Raising a lower bound with T1 and T2 operators, a few at a time: 4 electrons in 4 orbitals of carbon disulfide with its C–S3 bond stretched to 1.80 Å

Carbon disulfide (CS₂, SMILES S=C=S, with its heavy atoms numbered from the left), with its C–S3 bond stretched from 1.55 to 1.80 Å. Bond lengths in Å: S1–C 1.55. We keep 4 electrons in 4 localized RHF/6-31G orbitals, and freeze the other 34. Filled in the mean field: 1 = σ(C–S3), 2 = π(S1–C). Empty: 3 = π*(S1–C–S3), 4 = σ*(C–S3).

Let a_p and b_p remove an up and a down electron from orbital p, and E_pq = a_p†a_q + b_p†b_q. Then H = Σ h_pq E_pq + ½ Σ (pq|rs) (E_pq E_rs − δ_qr E_ps) is defined by these rounded integrals, with h_pq = h_qp and (pq|rs) = (qp|rs) = (rs|pq). Any others are set to zero. That can drop small repulsion integrals. With that and the rounding, this H is only a model of the active space. Energies are in millihartree.
h11 = −2030, h22 = −1482, h33 = −1397, h44 = −1117, h14 = −207, h23 = 178
(11|11) = 624, (11|22) = 291, (11|33) = 429, (11|44) = 509, (22|22) = 420, (22|33) = 364, (22|44) = 243, (33|33) = 438, (33|44) = 364, (44|44) = 492
(12|12) = 12, (13|13) = 39, (14|14) = 121, (23|23) = 96, (24|24) = 5, (34|34) = 23
(11|14) = 91, (11|23) = −115, (22|14) = 61, (22|23) = 31, (33|14) = 92, (33|23) = −70, (44|14) = 16, (44|23) = −90
(12|13) = −21, (12|24) = 7, (12|34) = −15, (13|24) = −13, (13|34) = 26, (14|23) = −36, (24|34) = −10

E₀ is the lowest energy of this finite-basis H for N↑ = 2 up and N↓ = 2 down electrons. Write u_p = a_p†a_p and d_p = b_p†b_p for the occupations. ⟨H⟩ is linear in the moments, the expectation values of normal-ordered products, which make up the reduced density matrices (RDMs). As H is real, we can take the state to be real, so that a product and its adjoint have the same moment. We also average every state over exchanging up and down, so that ⟨d1⟩ = ⟨u1⟩ and so on. Minimizing ⟨H⟩ over all values of the moments that meet a chosen set of necessary conditions is a semidefinite program, and gives a lower bound (the variational 2-RDM method, or bootstrap).

The N-representability conditions that we impose are:
- Sum rules: ⟨(N↑ − 2)X⟩ = ⟨(N↓ − 2)X⟩ = 0, where X is 1, a_p†a_q or b_p†b_q.
- The square O†O has ⟨O†O⟩ ≥ 0 for every real combination O of the operators in a chosen basis, so that their moment matrix ⟨A†B⟩ is positive semidefinite. It has a block for each way of changing N↑ and N↓, up to exchanging them: a†a (with b†b and 1), a†b, aa, ba, a†a†, a†b†, a and a†. Complete blocks give the P (pair), Q (hole pair) and G (particle–hole) conditions.

For a cubic operator O, the three-body terms cancel in the anticommutator {O†, O} = O†O + OO†, which we take as its square. So ⟨{O†, O}⟩ ≥ 0 is one more condition on the same moments (Erdahl). Cubic operators in the basis get blocks of their own, with entries ⟨{A†, B}⟩. The blocks are a†aa (with b†ba) and b†aa, which if complete give the T2 condition, and aaa and baa, which give T1.

This H is small enough to diagonalize, so we do that first. To make a trial state, we take the main kets of the exact lowest state, and optimize and round their amplitudes. This trial state, which we don't normalize, gives an upper bound. In its kets, pq creates the singlet pair a_p†b_q† + a_q†b_p†, and pp creates a_p†b_p†.
ψ = 1000|11 22⟩ − 147|11 33⟩ − 79|22 44⟩ − 41|11 23⟩ − 28|22 33⟩ − 21|12 34⟩ + 14|33 44⟩ + 11|14 23⟩ − 9|14 22⟩ + 6|14 33⟩ + 6|23 44⟩
Its energy is U ≈ −4868.037, and its correlation energy, counted from its first ket, is 28. The orbitals hold 1.98, 1.95, 0.05 and 0.02 electrons. By the gap we mean U minus the lower bound, and by a gain or loss a rise or fall of the lower bound. We also use E₀ to judge our progress and decide when to stop.

We start with every linear and quadratic operator in the basis. The bound is then −4869.617.

At each step we look for single operators or small groups that would rule out the current minimizer, and shortlist them, mainly by cheap estimates that use ψ. We try each candidate by solving again, and keep the one that raises the bound most per operator. Those that we show or work through are picked afterwards: the winner, and a sample that favours large gains and violations. Choices are made before rounding, and ties or very near ties are broken arbitrarily. Gains, losses and computed bounds follow from the rounded gaps, so a very small gain or loss shows as zero. Moments, matrix entries, weights and other diagnostics are each rounded from unrounded values, so they can disagree in the last digits, or show as zero when small. Numbers are computed in floating point unless they are called proved. Proved bounds are rounded outwards, and the windows between them come from the printed numbers, as do percentages. By the minimizer we mean the optimal moments, taken near their analytic centre if they aren't unique.

The dual solution is a certificate: it writes ⟨H⟩ as the bound plus nonnegative terms, such as weighted squares. A term's slack is its value in ψ, so the slacks add up to the gap and show where the bound, or ψ, falls short. In a tight certificate, an operator's square can therefore have a large weight only if the operator nearly annihilates ψ. A certificate's split into squares isn't unique, so squares that we quote in different places can come from different splits. If a square averages to −v at the minimizer, forcing it up to zero should raise the bound by about kv²/2, where k is its stiffness. A new operator often gains more than that, since it allows other squares too. One extra solve gives the stiffness of every square: 1/k = gᵀ(∇²Φ)⁻¹g, where g is the gradient of that average with respect to the independent moments, and Φ = −μ Σ log det is the interior-point solver's barrier, summed over the blocks and scalar inequalities, at the central path's point with μ = gap/200.

Step 1. The gap is 1.580. We try 22 candidates, and show 9.
Terms with most slack, taking at most one from each block: the square of a1†a2 + b1†b2 + 0.58 a3†a4 + 0.58 b3†b4 + … with weight 62 has 0.42; the square of a2†b2† + 0.34 a2†b3† + 0.34 a3†b2† − 0.32 a1†b1† + … with weight 217 has 0.14; the square of a1†b1 + 0.55 a2†b2 − 0.33 a3†b3 + 0.13 a1†b4 + … with weight 159 has 0.12.
(a) The minimizer has ⟨u4⟩ = 0.0090 (0.0079 in ψ) and ⟨a1†b1†b2a2⟩ = 0.0029 (0.0040 in ψ; coefficient 24 in ⟨H⟩, counting every term with this moment). For A = b1a4a1, B = b2a4a2 and C = b3a4a3,
⟨{A†, A}⟩ = 1 − 2⟨u1⟩ − ⟨u4⟩ + ⟨u1u4⟩ + ⟨u1d1⟩ + ⟨u1d4⟩ = 0.0003
⟨{A†, B}⟩ = ⟨a1†b1†b2a2⟩ = 0.0029, ⟨{B†, B}⟩ = 1 − 2⟨u2⟩ − ⟨u4⟩ + ⟨u2u4⟩ + ⟨u2d2⟩ + ⟨u2d4⟩ = 0.027
⟨{A†, C}⟩ = ⟨a1†b1†b3a3⟩ = −0.031, ⟨{B†, C}⟩ = ⟨a2†b2†b3a3⟩ = −0.147, ⟨{C†, C}⟩ = 1 − 2⟨u3⟩ − ⟨u4⟩ + ⟨u3u4⟩ + ⟨u3d3⟩ + ⟨u3d4⟩ = 0.97
So O = A + 0.3B + 0.08C has ⟨{O†, O}⟩ = −0.0013, against 0.00056 in ψ.
Adding b1a4a1, b2a4a2 and b3a4a3 would give the enlarged matrix the lowest eigenvalue −0.0013, whose eigenvector's square has stiffness 250000, which suggests a gain of 0.21. They gain 0.334, though none of them helps alone.
(b) The minimizer has ⟨a2†b2†b4a4⟩ = 0.022 (0.000 in ψ; coefficient 10 in ⟨H⟩). For A = b2†a4a1, B = b1†a3a1 and C = b4†a2a1,
⟨{A†, A}⟩ = ⟨u2⟩ + ⟨u1u4⟩ − ⟨u1d2⟩ − ⟨u2d4⟩ = 0
⟨{A†, B}⟩ = −⟨a1†b4†b3a2⟩ = −0.0008, ⟨{B†, B}⟩ = ⟨u1⟩ + ⟨u1u3⟩ − ⟨u1d1⟩ − ⟨u1d3⟩ = 0.0014
⟨{A†, C}⟩ = −⟨a2†b2†b4a4⟩ = −0.022, ⟨{B†, C}⟩ = −⟨a1†b2†b3a4⟩ = −0.034, ⟨{C†, C}⟩ = ⟨u4⟩ + ⟨u1u2⟩ − ⟨u1d4⟩ − ⟨u2d4⟩ = 0.97
So O = A + 0.8B + 0.05C has ⟨{O†, O}⟩ = −0.0029, against 0.00068 in ψ.
Adding b1†a3a1, b2†a4a1 and b4†a2a1 would give eigenvalue −0.0017 and stiffness 220000, so we expect 0.32. They gain 0.321, though none of them helps alone.
(c) The minimizer has ⟨u2u3⟩ = 0.0002 (0.0012 in ψ). For A = b1†a3a2 and B = b3†a2a1,
⟨{A†, A}⟩ = ⟨u1⟩ − ⟨u1d2⟩ − ⟨u1d3⟩ + ⟨u2u3⟩ = 0.0003
⟨{A†, B}⟩ = ⟨a1†b1†b3a3⟩ = −0.031, ⟨{B†, B}⟩ = ⟨u3⟩ + ⟨u1u2⟩ − ⟨u1d3⟩ − ⟨u2d3⟩ = 0.97
So O = A + 0.03B has ⟨{O†, O}⟩ = −0.00069, against 0.000004 in ψ.
Adding b1†a3a2 and b3†a2a1 would give eigenvalue −0.00072 and stiffness 750000, so we expect 0.19. They gain 0.268, though neither helps alone.
Gains from other candidates: a2†a4a1, b1†b3a1 and b3†b4a4 → 0.203; b1†a4a1 and b2†a3a1 → 0.167; b1†a3a2, b2†a3a1 and b3†a2a1 → 0.334; b1a4a1 and b3a4a3 → 0.268; b1a3a2 and b2a4a2 → 0.167; b2a3a2, b1a4a2 and b4a4a3 → 0.321.
We keep b1†a3a2 and b3†a2a1. To see why b1†a3a2 and b3†a2a1 go together, note that b1†a3a2|22 33⟩ = b3†a2a1|11 22⟩. These kets have amplitudes −28 and 1000 in ψ, so they cancel in b1†a3a2 + 0.028 b3†a2a1. Its square averages to 0.0000002 in ψ, against 0.00076 for b1†a3a2 alone. The new certificate has b3†a2a1 in the square of b1†a3a2 + 0.03 b3†a2a1, with weight 667, and its cross terms with b3†a2a1 supply 41 of the coefficient 78 of ⟨a1†b1†b3a3⟩ in ⟨H⟩.

Step 2. The gap is 1.312. We try 22 candidates, and show 7.
(a) The minimizer has ⟨u2u3⟩ = 0.0004 (0.0012 in ψ) and ⟨a1†b1†b3a3⟩ = −0.0297 (−0.0270 in ψ; coefficient 78 in ⟨H⟩). For A = b1†a3a2, B = b2†a3a1 and C = b3†a2a1,
⟨{A†, A}⟩ = ⟨u1⟩ − ⟨u1d2⟩ − ⟨u1d3⟩ + ⟨u2u3⟩ = 0.00091
⟨{A†, B}⟩ = −⟨a1†b1†b2a2⟩ = −0.00348, ⟨{B†, B}⟩ = ⟨u2⟩ + ⟨u1u3⟩ − ⟨u1d2⟩ − ⟨u2d3⟩ = 0.0267
⟨{A†, C}⟩ = ⟨a1†b1†b3a3⟩ = −0.0297, ⟨{B†, C}⟩ = −⟨a2†b2†b3a3⟩ = 0.146, ⟨{C†, C}⟩ = ⟨u3⟩ + ⟨u1u2⟩ − ⟨u1d3⟩ − ⟨u2d3⟩ = 0.968
So O = A − 0.2B + 0.06C has ⟨{O†, O}⟩ = −0.00021, against 0.00023 in ψ.
Adding b2†a3a1 would give eigenvalue −0.00021 and stiffness 1300000, so we expect 0.029. It gains 0.066.
(b) For A = b1†a4a1 and B = b3†a2a1,
⟨{A†, A}⟩ = ⟨u1⟩ + ⟨u1u4⟩ − ⟨u1d1⟩ − ⟨u1d4⟩ = −0.00003
⟨{A†, B}⟩ = −⟨a1†b2†b4a3⟩ = −0.024, ⟨{B†, B}⟩ = ⟨u3⟩ + ⟨u1u2⟩ − ⟨u1d3⟩ − ⟨u2d3⟩ = 0.97
So O = A + 0.02B has ⟨{O†, O}⟩ = −0.00060, against 0.00042 in ψ.
Adding b1†a4a1 would give eigenvalue −0.00072 and stiffness 1100000, so we expect 0.29. It gains 0.226.
(c) The minimizer has ⟨a1†b3†b4a2⟩ = 0.0055 (0.0046 in ψ; coefficient −60 in ⟨H⟩). For A = b1†a4a1 and B = b2†a3a1,
⟨{A†, A}⟩ = ⟨u1⟩ + ⟨u1u4⟩ − ⟨u1d1⟩ − ⟨u1d4⟩ = 0.0000
⟨{A†, B}⟩ = −⟨a1†b3†b4a2⟩ = −0.0055, ⟨{B†, B}⟩ = ⟨u2⟩ + ⟨u1u3⟩ − ⟨u1d2⟩ − ⟨u2d3⟩ = 0.027
So O = A + 0.2B has ⟨{O†, O}⟩ = −0.0011, against 0.00010 in ψ.
Adding b1†a4a1 and b2†a3a1 would give eigenvalue −0.0012 and stiffness 1100000, so we expect 0.79. They gain 0.510, and separately they gain 0.226 and 0.066.
Gains from other candidates: b3†a3a2 and b4†a3a1 → 0.242; b4†a3a2 → 0.027; b3a4a1 and b4a4a2 → 0.242; b1a3a2 and b2a4a2 → 0.463.
We keep b1†a4a1 and b2†a3a1.

Step 3. The gap is 0.802. We try 23 candidates, and show 12.
Slack in each block or other part of the certificate, leaving out any that rounds to zero: a†a 0.48, a†b 0.15, ba 0.08, a†b† 0.06, b†aa 0.03.
(a) The minimizer has ⟨u3d3⟩ = 0.0226 (0.0219 in ψ) and ⟨u1u3⟩ = 0.0230 (0.0235 in ψ). For A = b3†a3a1, B = b2†a3a1 and C = b3†a4a2,
⟨{A†, A}⟩ = ⟨u3⟩ + ⟨u1u3⟩ − ⟨u1d3⟩ − ⟨u3d3⟩ = 0.0032
⟨{A†, B}⟩ = ⟨a2†a3⟩ − ⟨d1a2†a3⟩ − ⟨d3a2†a3⟩ = −0.0076, ⟨{B†, B}⟩ = ⟨u2⟩ + ⟨u1u3⟩ − ⟨u1d2⟩ − ⟨u2d3⟩ = 0.026
⟨{A†, C}⟩ = ⟨a1†a3†a4a2⟩ = 0.0075, ⟨{B†, C}⟩ = 0, ⟨{C†, C}⟩ = ⟨u3⟩ + ⟨u2u4⟩ − ⟨u2d3⟩ − ⟨u3d4⟩ = 0.026
So O = A + 0.3B − 0.3C has ⟨{O†, O}⟩ = −0.0012, against 0.00050 in ψ.
Adding b3†a3a1 and b3†a4a2 would give eigenvalue −0.0011 and stiffness 240000, so we expect 0.15. They gain 0.159, and separately they gain 0.005 and 0.014.
(b) The minimizer has ⟨u3d4⟩ = 0.0029 (0.0017 in ψ) and ⟨u2d4⟩ = 0.0072 (0.0067 in ψ). For A = b4†a3a2, B = b3†a4a2, C = b2†a4a3 and D = b3†a3a1,
⟨{A†, A}⟩ = ⟨u4⟩ + ⟨u2u3⟩ − ⟨u2d4⟩ − ⟨u3d4⟩ = −0.0003
⟨{A†, B}⟩ = −⟨a3†b3†b4a4⟩ = −0.0023, ⟨{B†, B}⟩ = ⟨u3⟩ + ⟨u2u4⟩ − ⟨u2d3⟩ − ⟨u3d4⟩ = 0.0263
⟨{A†, C}⟩ = ⟨a2†b2†b4a4⟩ = 0.0006, ⟨{B†, C}⟩ = −⟨a2†b2†b3a3⟩ = 0.144, ⟨{C†, C}⟩ = ⟨u2⟩ − ⟨u2d3⟩ − ⟨u2d4⟩ + ⟨u3u4⟩ = 0.97
⟨{A†, D}⟩ = −⟨a1†b4†b3a2⟩ = −0.001, ⟨{B†, D}⟩ = ⟨a1†a3†a4a2⟩ = 0.007, ⟨{C†, D}⟩ = ⟨a1†b2†b3a4⟩ = 0.03, ⟨{D†, D}⟩ = ⟨u3⟩ + ⟨u1u3⟩ − ⟨u1d3⟩ − ⟨u3d3⟩ = 0.00
So O = A + 0.4B − 0.06C + 0.02D has ⟨{O†, O}⟩ = −0.0014, against 0.00002 in ψ.
Adding b2†a4a3, b3†a3a1, b3†a4a2 and b4†a3a2 would give eigenvalue −0.0015 and stiffness 360000, so we expect 0.41. They gain 0.454.
Gains from other candidates: b1†a2a1 → 0.016; b1†a2a1, b1†a3a1, b1†a4a2 and b3†a3a2 → 0.248; b1†a2a1, b1†a3a1 and b3†a3a2 → 0.138; b2†a4a3 and b3†a4a3 → 0.172; b3†a3a1 and b3†a4a3 → 0.206; b3†a4a3 → 0.090; b4†a3a2 → 0.103; b1a3a1, b3a4a1, b1a4a2 and b1a4a3 → 0.248; b4a4a1 → 0.018; b2a3a2 → 0.005.
We keep b2†a4a3, b3†a3a1, b3†a4a2 and b4†a3a2. Note that (b3†a4a2)†|11 33⟩ = −(b2†a4a3)†|11 22⟩. These kets have amplitudes −147 and 1000 in ψ, so they cancel in the adjoint of b3†a4a2 − 0.15 b2†a4a3. Its square averages to 0.0058 in ψ, against 0.027 for b3†a4a2 alone. The new certificate has b2†a4a3 in the square of b4†a3a2 − 0.65 b1†a3a2 − 0.64 b3†a3a1 + 0.64 b3†a4a2 − 0.07 b2†a4a3 + …, with weight 135, and its cross terms with b2†a4a3 supply 13 of the coefficient 28 of ⟨a1†b4†b2a2⟩ in ⟨H⟩.

Step 4. The gap is 0.348. We try 22 candidates, and show 8.
Slack by part: a†a 0.237, a†b 0.040, ba 0.012, a†b† 0.036, b†aa 0.023.
add | lowest eigenvector of the enlarged matrix | eigenvalue −v | eigenvector's square in ψ | k | kv²/2 | gain
b1†a2a1, b1†a3a1, b3†a3a2 | 0.8 b1†a2a1 + 0.5 b3†a3a2 + 0.3 b1†a3a1 | −0.00068 | 0.000023 | 340000 | 0.079 | 0.085
b1†a2a1, b2†a3a2, b3†a3a2 | 0.8 b1†a2a1 + 0.5 b3†a3a2 − 0.4 b2†a3a2 | −0.00073 | 0.000032 | 340000 | 0.091 | 0.106
b2†a2a1 | 0.9 b2†a2a1 − 0.3 b1†a4a1 − 0.3 b2†a3a1 − 0.2 b4†a3a2 + … | −0.00066 | 0.000054 | 340000 | 0.074 | 0.096
b3†a4a3 | 0.8 b3†a4a3 − 0.4 b4†a3a2 + 0.3 b3†a3a1 − 0.2 b1†a4a1 + … | −0.00072 | 0.000039 | 310000 | 0.080 | 0.087
b3a2a1, b2a4a2, b2a4a3 | 0.9 b2a4a3 − 0.4 b3a2a1 + 0.3 b2a4a2 | −0.00043 | 0.00024 | 460000 | 0.043 | 0.037
b4a2a1, b1a4a2 | 0.9 b4a2a1 + 0.4 b1a4a2 | −0.00031 | 0.000040 | 1300000 | 0.062 | 0.076
b3a3a2, b1a4a3 | 0.9 b1a4a3 + 0.5 b3a3a2 | −0.00026 | 0.00019 | 460000 | 0.016 | 0.026
b4a4a2, b1a4a3 | b1a4a3 + 0.1 b4a4a2 | −0.00025 | 0.00023 | 470000 | 0.015 | 0.020
We keep b2†a2a1, which takes two electrons from σ(C–S3) and π(S1–C) and puts one into π(S1–C). Note that b2†a2a1|11 23⟩ = −b3†a2a1|11 22⟩. These kets have amplitudes −41 and 1000 in ψ, so they cancel in b2†a2a1 − 0.041 b3†a2a1. Its square averages to 0.00025 in ψ, against 0.0019 for b2†a2a1 alone. The new certificate has b2†a2a1 in the square of b2†a2a1 − 0.48 b3†a3a1 − 0.45 b1†a3a2 − 0.24 b2†a3a1 − 0.05 b3†a2a1 + …, with weight 199, and its cross terms with b2†a2a1 supply 115 of the coefficient 124 of ⟨d2a2†a3⟩ in ⟨H⟩.

Step 5. The gap is 0.252. We try 23 candidates, and show 10.
add | eigenvector | −v | in ψ | k | kv²/2 | gain
b1†a2a1 | b1†a2a1 | −0.00010 | 0.00035 | 690000 | 0.003 | 0.002
b2†a4a2 | 0.7 b2†a4a2 + 0.6 b4†a3a2 − 0.3 b2†a3a1 − 0.2 b2†a2a1 + … | −0.00049 | 0.000005 | 320000 | 0.038 | 0.043
b3†a4a3 | 0.7 b3†a4a3 − 0.5 b4†a3a2 + 0.3 b3†a3a1 − 0.3 b3†a4a2 + … | −0.00073 | 0.000001 | 320000 | 0.085 | 0.100
b4†a4a1 | 0.6 b4†a3a2 − 0.5 b4†a4a1 − 0.5 b1†a4a1 + 0.3 b3†a3a1 + … | −0.00014 | 0.000008 | 610000 | 0.006 | 0.064
b2a4a1, b1a4a3 | b1a4a3 − 0.3 b2a4a1 | −0.00023 | 0.00022 | 770000 | 0.020 | 0.013
b3a4a1, b1a4a3 | 0.9 b1a4a3 + 0.4 b3a4a1 | −0.00038 | 0.000093 | 630000 | 0.045 | 0.035
b3a3a2, b1a4a3 | b1a4a3 + 0.3 b3a3a2 | −0.00020 | 0.00022 | 810000 | 0.016 | 0.011
b1a4a2, b1a4a3 | b1a4a3 − 0.3 b1a4a2 | −0.00030 | 0.00032 | 990000 | 0.045 | 0.021
b4a4a2, b1a4a3 | b1a4a3 + 0.07 b4a4a2 | −0.00025 | 0.00020 | 540000 | 0.017 | 0.011
b1a4a3 | b1a4a3 | −0.00010 | 0.00035 | 690000 | 0.003 | 0.002
We keep b3†a4a3, which takes two electrons from π*(S1–C–S3) and σ*(C–S3) and puts one into π*(S1–C–S3). Note that (b3†a4a3)†|11 23⟩ = (b2†a4a3)†|11 22⟩. These kets have amplitudes −41 and 1000 in ψ, so they cancel in the adjoint of b3†a4a3 + 0.041 b2†a4a3. Its square averages to 0.00025 in ψ, against 0.0019 for b3†a4a3 alone. The new certificate has b3†a4a3 in the square of b3†a4a3 − 0.95 b2†a2a1 + 0.73 b3†a3a1 + 0.07 b2†a4a3 + …, with weight 127, and its cross terms with b3†a4a3 supply 186 of the coefficient 368 of ⟨d3a1†a4⟩ in ⟨H⟩.

Step 6. The gap is 0.152. We try 16 candidates, and show 7.
(a) The minimizer has ⟨d2a2†a3⟩ = −0.0412 (−0.0404 in ψ; coefficient 124 in ⟨H⟩) and ⟨a1†a4⟩ = −0.0106 (−0.0102 in ψ; coefficient −828 in ⟨H⟩). For A = b1†a4a1, B = b2†a2a1, C = b4†a4a1 and D = b2†a3a1,
⟨{A†, A}⟩ = ⟨u1⟩ + ⟨u1u4⟩ − ⟨u1d1⟩ − ⟨u1d4⟩ = 0.000833
⟨{A†, B}⟩ = −⟨a1†b2†b4a2⟩ = −0.001067, ⟨{B†, B}⟩ = ⟨u2⟩ + ⟨u1u2⟩ − ⟨u1d2⟩ − ⟨u2d2⟩ = 0.002083
⟨{A†, C}⟩ = ⟨a1†a4⟩ − ⟨d1a1†a4⟩ − ⟨d4a1†a4⟩ = 0.000018, ⟨{B†, C}⟩ = −⟨a2†b4†b2a4⟩ = 0.000458, ⟨{C†, C}⟩ = ⟨u4⟩ + ⟨u1u4⟩ − ⟨u1d4⟩ − ⟨u4d4⟩ = 0.00093
⟨{A†, D}⟩ = −⟨a1†b3†b4a2⟩ = −0.004566, ⟨{B†, D}⟩ = ⟨u1a2†a3⟩ − ⟨d2a2†a3⟩ = 0.006983, ⟨{C†, D}⟩ = −⟨a2†b4†b3a4⟩ = −0.00001, ⟨{D†, D}⟩ = ⟨u2⟩ + ⟨u1u3⟩ − ⟨u1d2⟩ − ⟨u2d3⟩ = 0.02713
So O = A − B + 0.5C + 0.42D has ⟨{O†, O}⟩ = −0.000077, against 0.000051 in ψ.
Adding b4†a4a1 would give eigenvalue −0.00011 and stiffness 1300000, so we expect 0.008. It gains 0.028.
(b) The minimizer has ⟨a2†b4†b3a4⟩ = 0.00001 (−0.00030 in ψ; coefficient −40 in ⟨H⟩). For A = b4a2a1, B = b3a4a1 and C = b4a4a2,
⟨{A†, A}⟩ = 1 − ⟨u1⟩ − ⟨u2⟩ − ⟨u4⟩ + ⟨u1u2⟩ + ⟨u1d4⟩ + ⟨u2d4⟩ = 0.00024
⟨{A†, B}⟩ = ⟨a2†b4†b3a4⟩ = 0.00001, ⟨{B†, B}⟩ = 1 − ⟨u1⟩ − ⟨u3⟩ − ⟨u4⟩ + ⟨u1u4⟩ + ⟨u1d3⟩ + ⟨u3d4⟩ = 0.00082
⟨{A†, C}⟩ = ⟨a1†a4⟩ − ⟨u2a1†a4⟩ − ⟨d4a1†a4⟩ = −0.0020, ⟨{B†, C}⟩ = ⟨a1†b3†b4a2⟩ = 0.0046, ⟨{C†, C}⟩ = 1 − ⟨u2⟩ − 2⟨u4⟩ + ⟨u2u4⟩ + ⟨u2d4⟩ + ⟨u4d4⟩ = 0.029
So O = A − B + 0.2C has ⟨{O†, O}⟩ = −0.00044, against 0.00030 in ψ.
Adding b4a2a1, b3a4a1 and b4a4a2 would give eigenvalue −0.00023 and stiffness 350000, so we expect 0.009. They gain 0.008, though none of them helps alone.
Gains from other candidates: b2†a4a2 → 0.014; b3†a3a2, b4†a3a1 and b4†a4a3 → 0.008; b4†a3a1, b4†a4a2 and b4†a4a3 → 0.004; b1a3a1 and b1a4a3 → 0.000; b3a4a1 and b1a4a3 → 0.002.
We keep b4†a4a1, which takes two electrons from σ(C–S3) and σ*(C–S3) and puts one into σ*(C–S3). The new certificate has b4†a4a1 in the square of b4†a3a2 − 0.93 b1†a4a1 − 0.81 b4†a4a1 + 0.41 b1†a3a2 + …, with weight 207.

Step 7. The gap is 0.124. We try 11 candidates, and show 5.
Slack by part: a†a 0.058, a†b 0.026, ba 0.009, a†b† 0.016, b†aa 0.015.
Terms with most slack: the square of a1†a4 + b1†b4 − 0.18 a2†a3 − 0.18 b2†b3 + … with weight 380 has 0.049; the square of a1†b3 − 0.3 a2†b4 + 0.13 a1†b2 − 0.06 a4†b3 + … with weight 91 has 0.019; the square of a1†b2† + a2†b1† − 0.13 a1†b3† − 0.13 a3†b1† + … with weight 34 has 0.011.
(a) The minimizer has ⟨a2†b4†b3a4⟩ = −0.00006 (−0.00030 in ψ; coefficient −40 in ⟨H⟩). For A = b3a4a1, B = b4a2a1 and C = b4a4a2,
⟨{A†, A}⟩ = 1 − ⟨u1⟩ − ⟨u3⟩ − ⟨u4⟩ + ⟨u1u4⟩ + ⟨u1d3⟩ + ⟨u3d4⟩ = 0.00078
⟨{A†, B}⟩ = ⟨a2†b4†b3a4⟩ = −0.00006, ⟨{B†, B}⟩ = 1 − ⟨u1⟩ − ⟨u2⟩ − ⟨u4⟩ + ⟨u1u2⟩ + ⟨u1d4⟩ + ⟨u2d4⟩ = 0.00035
⟨{A†, C}⟩ = ⟨a1†b3†b4a2⟩ = 0.00442, ⟨{B†, C}⟩ = ⟨a1†a4⟩ − ⟨u2a1†a4⟩ − ⟨d4a1†a4⟩ = −0.00207, ⟨{C†, C}⟩ = 1 − ⟨u2⟩ − 2⟨u4⟩ + ⟨u2u4⟩ + ⟨u2d4⟩ + ⟨u4d4⟩ = 0.0289
So O = A − 0.8B − 0.2C has ⟨{O†, O}⟩ = −0.00017, against 0.00022 in ψ.
Adding b4a2a1, b3a4a1 and b4a4a2 would give eigenvalue −0.00010 and stiffness 630000, so we expect 0.003. They gain 0.004, though none of them helps alone.
(b) The minimizer has ⟨d2a1†a4⟩ = −0.00860 (−0.00825 in ψ; coefficient 244 in ⟨H⟩) and ⟨d2a2†a3⟩ = −0.0410 (−0.0404 in ψ; coefficient 124 in ⟨H⟩). For A = b2†a2a1, B = b2†a4a2, C = b2†a3a1 and D = b2†a4a3,
⟨{A†, A}⟩ = ⟨u2⟩ + ⟨u1u2⟩ − ⟨u1d2⟩ − ⟨u2d2⟩ = 0.002056
⟨{A†, B}⟩ = −⟨u2a1†a4⟩ + ⟨d2a1†a4⟩ = 0.001014, ⟨{B†, B}⟩ = ⟨u2⟩ + ⟨u2u4⟩ − ⟨u2d2⟩ − ⟨u2d4⟩ = 0.003723
⟨{A†, C}⟩ = ⟨u1a2†a3⟩ − ⟨d2a2†a3⟩ = 0.006904, ⟨{B†, C}⟩ = ⟨a1†a3†a4a2⟩ = 0.006651, ⟨{C†, C}⟩ = ⟨u2⟩ + ⟨u1u3⟩ − ⟨u1d2⟩ − ⟨u2d3⟩ = 0.02713
⟨{A†, D}⟩ = ⟨a1†a2†a4a3⟩ = −0.0104, ⟨{B†, D}⟩ = −⟨d2a2†a3⟩ + ⟨u4a2†a3⟩ = 0.0404, ⟨{C†, D}⟩ = −⟨u3a1†a4⟩ + ⟨d2a1†a4⟩ = −0.0076, ⟨{D†, D}⟩ = ⟨u2⟩ − ⟨u2d3⟩ − ⟨u2d4⟩ + ⟨u3u4⟩ = 0.97
So O = A + B − 0.5C − 0.03D has ⟨{O†, O}⟩ = −0.00012, against 0.000029 in ψ.
Adding b2†a4a2 would give eigenvalue −0.000078 and stiffness 3300000, so we expect 0.010. It gains 0.011.
Gains from other candidates: b3†a3a2, b4†a3a1 and b4†a4a3 → 0.004; b4a2a1, b4a3a1 and b4a4a2 → 0.003; b4a3a1 and b1a4a3 → 0.001.
We keep b2†a4a2, which takes two electrons from π(S1–C) and σ*(C–S3) and puts one into π(S1–C). The new certificate has b2†a4a2 in the square of b4†a4a1 − 0.91 b2†a4a2 − 0.73 b2†a2a1 + 0.67 b2†a3a1 + …, with weight 86, and its cross terms with b2†a4a2 supply 114 of the coefficient 244 of ⟨d2a1†a4⟩ in ⟨H⟩.

Step 8. The gap is 0.113. We try 8 candidates, and show 4.
Gains from some candidates: b1†a4a3, b4†a3a1, b4†a4a2 and b4†a4a3 → 0.010; b1a2a1, b4a2a1, b4a3a1 and b4a4a2 → 0.010; b4a2a1, b4a3a1 and b4a4a2 → 0.001; b4a2a1, b3a4a1 and b4a4a2 → 0.001.
A larger group can help where its members can't. So when progress is slow, we may also add many of a block's operators at once, and repeatedly drop those that the certificate needs least. Of the groups along the way that are small enough for one step (never over 14) and keep over 15% of the gain that the pruning starts with, we take the one that gains most per operator. Blocks that are hardly violated or lack fewer than four operators are left out. A dash means that the operators added gain too little to be worth pruning, or that pruning left no such group. In block a†aa the pruning starts from only 64 of the missing operators.
block | lowest eigenvalue if complete | missing operators | gain from all | group left by pruning | its gain | per operator
a†aa | −0.00047 | 88 | 0.106 | – | – | –
b†aa | −0.00042 | 12 | 0.063 | b1†a2a1, b1†a4a2, b1†a4a3, b2†a3a2, b3†a4a1, b4†a2a1, b4†a3a1, b4†a4a2 | 0.050 | 0.0063
baa | −0.00042 | 24 | 0.063 | b1a2a1, b1a3a1, b4a3a1, b2a4a1, b3a3a2, b4a4a2, b1a4a3, b4a4a3 | 0.050 | 0.0063
We keep b1a2a1, b1a3a1, b4a3a1, b2a4a1, b3a3a2, b4a4a2, b1a4a3 and b4a4a3.

With 20 operators added, the bound is −4868.100 and the gap is 0.063. We stop here, because little is left to gain in this way.

To judge what completing one block would gain, we can add up kv²/2 over the negative eigenvectors that it would have at the last minimizer:
block | lowest eigenvalue | Σ kv²/2 | gain
a†aa | −0.00018 | 0.064 | 0.056
b†aa | −0.000093 | 0.013 | 0.013
aaa | 0 | 0 | 0.000
baa | −0.000093 | 0.013 | 0.013
Completing every cubic block would leave a gap of 0.007.

A cheaper search takes the candidate with the highest score per operator at each step, without trying the others. Let −v be the lowest eigenvalue that the candidate's block would have at the minimizer, and s the average in ψ of that eigenvector's square. From the same start, each score picks up to 20 operators, and stops sooner if it finds no candidate that fits. These are its picks, and the gap after each:
By the violation v: b1†a3a1, b2†a4a1 and b4†a2a1 → 1.259; b1†a4a2 → 1.057; b2†a3a2 → 0.753; b3†a3a2 → 0.480; b1†a2a1 → 0.400; b4†a4a3 → 0.280; b1†a4a3 → 0.224; b3†a4a1 → 0.179; b4†a3a1 → 0.132; b2†a2a1, b2†a3a1, b2†a4a2 and b2†a4a3 → 0.097; b3†a3a1 and b3†a4a3 → 0.059; b4†a4a1 → 0.059; b4†a3a2 → 0.058; b3†a2a1 → 0.056.
By the relative violation v/(v + s): b1†a4a3 and b3†a4a1 → 1.373; b1†a2a1 → 1.286; b4†a4a3 → 1.260; b2†a3a2 → 1.207; b3†a3a2 → 0.868; b4†a3a1 → 0.581; b4†a4a2 → 0.295; b1†a3a1 → 0.226; b4†a2a1 → 0.142; b2†a4a1 → 0.133; b1†a4a2 → 0.121; b2†a3a1, b3†a4a2, b3†a4a3 and b4†a3a2 → 0.091; b2†a4a3 → 0.076; b3†a2a1 → 0.069; b2†a4a2 → 0.059; b4†a4a1 → 0.056.
By their product v²/(v + s): b1†a3a1, b2†a4a1 and b4†a2a1 → 1.259; b1†a4a2 → 1.057; b2†a3a2 → 0.753; b3†a3a2 → 0.480; b1†a2a1 → 0.400; b4†a4a3 → 0.280; b1†a4a3 → 0.224; b3†a4a1 → 0.179; b4†a3a1 → 0.132; b2†a2a1, b2†a3a1, b2†a4a2 and b2†a4a3 → 0.097; b3†a4a3 → 0.070; b3†a3a1 → 0.059; b4†a4a1 → 0.059; b4†a4a2 → 0.056; b1†a3a2 → 0.055.
By the estimate kv²/2, capped at gap × v/(v + s): b1†a3a1, b2†a4a1 and b4†a2a1 → 1.259; b1†a4a2, b2†a3a2 and b3†a3a2 → 0.480; b4a2a1 and b1a4a2 → 0.377; b1†a4a3 → 0.309; b1†a2a1 → 0.256; b3†a4a1 → 0.209; b4a4a2 → 0.194; b2†a2a1, b2†a3a1 and b3†a4a2 → 0.168; b3†a2a1 → 0.125; b2†a4a3 → 0.116; b3†a3a1 → 0.084; b1†a4a1 → 0.079; b3†a4a3 → 0.073.
The search above, which also added many operators at once and pruned them, left 0.063 after 20 operators.

The sum-of-squares certificate for the conditions that we chose, rounded to rational numbers and verified in exact arithmetic, proves E₀ ≥ −4868.101. These are some of its main squares:
weight | operator | slack
346 | a2†b2† + 0.14 a3†b3† + 0.1 a2†b3† + 0.1 a3†b2† + … | 0.003
412 | b4a3a1 + 0.32 b3a3a2 − 0.22 b4a4a2 − 0.19 b2a4a1 + … | 0.0001
236 | b1†a4a1 − 0.42 b4†a3a2 − 0.33 b3†a4a3 + 0.27 b1†a3a2 + … | 0.0002
226 | b4†a4a1 − 0.79 b1†a3a2 − 0.25 b2†a4a2 − 0.25 b2†a2a1 + … | 0.001
182 | b4†a3a2 − 0.56 b2†a2a1 + 0.54 b3†a3a1 + 0.13 b1†a3a2 + … | 0.002
82 | b2†a2a1 − 0.73 b3†a3a1 − 0.67 b3†a4a3 − 0.44 b2†a3a1 + … | 0.001
Since b4†a3a2 takes an electron from the nearly empty π*(S1–C–S3), and its adjoint takes an electron from the nearly empty σ*(C–S3), both nearly annihilate ψ, and its square averages to only 0.0008 there.

With the trial state, we have proved −4868.101 ≤ E₀ ≤ −4868.037, a window of 0.064, or 0.23% of ψ's correlation energy. Our earlier diagonalization gave E₀ ≈ −4868.045, so the lower bound is off by 0.056 and the upper by 0.008.